Ground-state bootstrap of a circuit of four Josephson junctions on three islands

Superconducting islands 1, 2 and 3 and the ground, 0, are joined by the junctions 1–0, 2–0, 2–3 and 3–0. A junction of the default area, 1, has capacitance C and Josephson energy 2, in units of e²/2C. A further capacitance 0.5C joins each of 1–2 and 2–3. H = 4nᵀc⁻¹n + V, where c is the capacitance matrix in units of C, nⱼ = −i ∂/∂φⱼ counts Cooper pairs, with no cut-off, and
  V = −2 cos φ₁ − 2 cos φ₂ − 2 cos φ₃ − 2 cos(φ₂ − φ₃).
Bound the ground energy E₀ on both sides.

Bounds, including derived ones, are rounded outwards (lower ones down, upper ones up). Gaps and growth factors come from the printed numbers.

Here c = [1.5, −0.5, 0; −0.5, 3, −1.5; 0, −1.5, 2.5], so the charging energy is (84n₁² + 40n₁n₂ + 24n₁n₃ + 60n₂² + 72n₂n₃ + 68n₃²)/29. The ground state is invariant under (φ₁, φ₂, φ₃) → (−φ₁, −φ₂, −φ₃). For an angle θ, write i[H, θ] = 2κm with [θ, m] = i, and V′ = i[m, V]. The stationarity of m sin tθ is the recursion 2κt⟨m cos tθ m⟩ = ⟨V′ sin tθ⟩ − ½κt³⟨cos tθ⟩. For instance, at t = 1:
  θ = φ₁: κ = 84/29, m = (21n₁ + 5n₂ + 3n₃)/21, V′ = (42 sin φ₁ + 10 sin φ₂ + 6 sin φ₃ + 4 sin(φ₂ − φ₃))/21
    ⟨m cos θ m⟩ = (609 − 882⟨cos φ₁⟩ − 609⟨cos 2φ₁⟩ − 145⟨cos(φ₁ + φ₂)⟩ − 87⟨cos(φ₁ + φ₃)⟩ + 87⟨cos(φ₁ − φ₃)⟩ + 145⟨cos(φ₁ − φ₂)⟩ − 58⟨cos(φ₁ + φ₂ − φ₃)⟩ + 58⟨cos(φ₁ − φ₂ + φ₃)⟩)/3528
  θ = φ₂: κ = 60/29, m = (5n₁ + 15n₂ + 9n₃)/15, V′ = (10 sin φ₁ + 30 sin φ₂ + 18 sin φ₃ + 12 sin(φ₂ − φ₃))/15
    ⟨m cos θ m⟩ = (435 − 450⟨cos φ₂⟩ + 174⟨cos φ₃⟩ − 145⟨cos(φ₁ + φ₂)⟩ + 145⟨cos(φ₁ − φ₂)⟩ − 435⟨cos 2φ₂⟩ − 261⟨cos(φ₂ + φ₃)⟩ + 261⟨cos(φ₂ − φ₃)⟩ − 174⟨cos(2φ₂ − φ₃)⟩)/1800

For a real periodic F, H is the local energy ε = (H exp F)/exp F plus a positive form in the operators ∂ⱼ − ∂ⱼF. Take
  F = 0.4 cos φ₁ + 0.46 cos φ₂ + 0.45 cos φ₃ + 0.56 cos(φ₂ − φ₃)
  ∂₁F = −0.4 sin φ₁
  ∂₂F = −0.46 sin φ₂ − 0.56 sin(φ₂ − φ₃)
  ∂₃F = −0.45 sin φ₃ + 0.56 sin(φ₂ − φ₃)
  ε = (−143669 − 122000 cos φ₁ − 192320 cos φ₂ − 167912 cos φ₃ + 33600 cos 2φ₁ + 18400 cos(φ₁ + φ₂) + 10800 cos(φ₁ + φ₃) − 10800 cos(φ₁ − φ₃) − 18400 cos(φ₁ − φ₂) + 31740 cos 2φ₂ + 37260 cos(φ₂ + φ₃) − 170460 cos(φ₂ − φ₃) + 34425 cos 2φ₃ + 8960 cos(φ₁ + φ₂ − φ₃) − 8960 cos(φ₁ − φ₂ + φ₃) + 30912 cos(2φ₂ − φ₃) + 40320 cos(φ₂ − 2φ₃) + 43904 cos(2φ₂ − 2φ₃))/145000
A sum of squares proves ε ≥ −4.12, so E₀ ≥ −4.12.

At level L, an operator O combines products of up to L of V's exponentials, and of up to L − 1 with one nⱼ. Every state has ⟨O†O⟩ ≥ 0, and the ground state is stationary and has ⟨O†[H, O]⟩ ≥ 0 too. The least and greatest ⟨H⟩ that they allow bound E₀, by exactly checked semidefinite duals. The gap is from the lower bound to the best trial energy, relative to the energy gained from V, −E₀ ≈ 3.34.

L | operators | lower, from ⟨O†O⟩ alone | lower | upper | gap | seconds
1 | 12 | −3.94 | −3.76 | none | 0.12 | 0.1
2 | 62 | −3.402 | −3.354 | −1.91 | 0.0033 | 6

Trial states give E₀ ≤ −2.86 (a product state) and E₀ ≤ −3.343 (all |nⱼ| ≤ 9). With constraints left out at level 2:

restriction | lower | distance from the best trial energy grows by
no exponential multiplies an nⱼ | −3.46 | ×11
only multiples of one term's angle | −3.360 | ×1.5
no product of two exponentials | −3.430 | ×7.9
no new operator uses φ₁ | −3.47 | ×12
no new operator uses φ₂ − φ₃ | −3.376 | ×3.0

The constraints bound other means too. The last two columns are uncertified.

mean of | certified at level 2, with ⟨H⟩ ≤ the trial energy | an optimum of ⟨O†O⟩ ≥ 0 at level 1 | product state
cos φ₁ | [0.492, 0.562] | 0.59 | 0.51
cos φ₂ | [0.692, 0.713] | 0.71 | 0.71
cos(φ₂ − φ₃) | [0.700, 0.720] | 0.72 | 0.49
cos φ₃ | [0.673, 0.694] | 0.69 | 0.69
n₁² | [0.142, 0.194] | 0.14 | 0.15
n₁n₂ | [−0.035, −0.019] | −0.027 | 0 within 10⁻⁴
n₃² | [0.438, 0.477] | 0.35 | 0.33

O = 0.7 sin φ₁ − sin φ₂ − 0.1 sin φ₃ − sin(φ₂ − φ₃) has zero mean, ⟨O[H, O]⟩ ≤ 3.74 and ⟨O²⟩ ≥ 1.172, so E₁ − E₀ ≤ 3.192 (diagonalization gives 2.701). With a flux phase of π on junction 2–3 instead, level 2 and a trial state put E₀ in [−1.8496, −1.8466], higher by at least 1.49. Second-order perturbation theory gives −3.546, which is provably too low. The harmonic approximation min V + ½Σω, with min V ≈ −8 and ω ≈ 2.91, 3.53, 4, gives −2.78, which is provably too high.